Grand potential of free fermions on the simple cubic lattice with third neighbours at T = 1/2

The infinite simple cubic lattice with third neighbours has a site at each integer (r₁,r₂,r₃). Sites that differ by (1,0,0), (0,1,0) or (0,0,1) share a bond of type 1, and those that differ by (1,−1,−1), (1,−1,1), (1,1,−1) or (1,1,1) share a bond of type 2. Spinless fermions hop with the one-particle matrix h, whose elements are −3 on type 1 and −1 on type 2, at zero chemical potential. With Boltzmann's constant 1, bound W = −T ln 2 − Ω, where Ω is the grand potential per site.

Bounds are rounded outwards (lower ones down, upper ones up), and the gaps between them come from the printed numbers.

Over h's eigenvalues ε, Ω = ⟨ε⟩/2 − T⟨ln 2cosh(ε/2T)⟩. So W is the mean of g(x) = (1/2) ln cosh(√x) over the spectrum of x = h². As a sum of T ln(1 + x/ν²) over Matsubara frequencies ν, g has derivatives of alternating sign. The largest absolute row sum of h is 26, so x ≤ 676.

Summing the squares in a row of hᵏ gives the diagonal of h²ᵏ.
h²: 6×3² + 8×1² = 62; h⁴: 62² + 12×30² + 6×13² + 24×6² + 12×2² + 8×1² = 16578; h⁶: 6×729² + 8×432² + 24×243² + 24×81² + 6×63² + 24×36² + 24×18² + 24×9² + 24×3² + 8×1² = 6321140.

For k = 0, 1, …, the moments mₖ = ⟨xᵏ⟩ begin 1, 62, 16578, 6321140, 2823528610, 1379631723372. The means of (676 − x)xᵏ begin 614, 25334, 4885588, 1449562030, 529073616988.

A Gauss, Radau or Lobatto rule replaces the spectrum by a few weighted nodes with the same moments up to order K, fixing none, one or both ends of x's range as nodes. The others are the roots of a polynomial that is orthogonal under the weight which vanishes at those ends. The rule integrates a Hermite interpolant of g, whose remainder has one sign, so rules with a node at 0 give lower bounds and the others upper bounds.
K = 1: Lobatto gives (307/338) g(0) + (31/338) g(676), so W ≥ 1.160.
   Gauss gives g(62), so W ≤ 3.591.
K = 2: Radau gives 0.7681 g(0) + 0.2319 g(8289/31), so W ≥ 1.815.
   Radau gives 0.96733 g(41.261) + 0.03267 g(676) ≈ 2.772 + 0.413, so W ≤ 3.185.
K = 3: Lobatto gives 0.71395 g(0) + 0.27190 g(192.85) + 0.014150 g(676) ≈ 0 + 1.7937 + 0.1790, so W ≥ 1.972.
   Gauss, from the roots of 6367x² − 2646652x + 58540298, gives 0.895446 g(23.4404) + 0.10455 g(392.24) ≈ 1.8574 + 0.9991, so W ≤ 2.857.
K = 4: Radau, from the roots of x² − 600.16x + 58521, gives 0.6474 g(0) + 0.2996 g(122.5) + 0.05295 g(477.6) ≈ 0 + 1.554 + 0.560, so W ≥ 2.114.
   Radau, from the roots of x² − 324.97x + 5451.5, gives 0.85699 g(17.74) + 0.13526 g(307.23) + 0.0077501 g(676) ≈ 1.508 + 1.139 + 0.098, so W ≤ 2.745.

Gaps are relative to the last row's midpoint, W ≈ 2.40, and some odd K are skipped.
K | W ≥ | W ≤ | gap/W
5 | 2.176 | 2.643 | 19%
6 | 2.233 | 2.593 | 15%
7 | 2.264 | 2.546 | 12%
8 | 2.294 | 2.519 | 9.4%
10 | 2.329 | 2.478 | 6.2%
12 | 2.351 | 2.453 | 4.3%
14 | 2.366 | 2.437 | 3.0%
These rules and 14 exact moments took 0.2 s. The high-temperature series begins 31/2 − 2763/4 + 632114/9 − 685714091/72 ≈ −9.454×10⁶, with growing terms. Over a range of T, K = 8 gives:
T | W ≥ | W ≤
2 | 1.807 | 1.821
1 | 2.124 | 2.221
1/2 | 2.294 | 2.519
1/4 | 2.379 | 2.690
1/8 | 2.421 | 2.777

Now reverse the hopping's sign on the (1,1,−1) bonds.
h²: 6×3² + 8×1² = 62; h⁴: 62² + 6×30² + 6×18² + 6×9² + 24×6² + 12×2² + 8×1² = 12594; h⁶: 6×585² + 6×366² + 12×207² + 12×81² + 2×66² + 18×63² + 6×45² + 12×30² + 6×27² + 12×24² + 24×18² + 24×9² + 24×3² + 8×1² = 3574340.
The moments become 1, 62, 12594, 3574340, 1176211330, 420685539372, …, first differing at m₂. With the same K for both models, it takes K = 8 to prove that this lowers Ω, by W ≥ 2.577 against the old bound, W ≤ 2.519.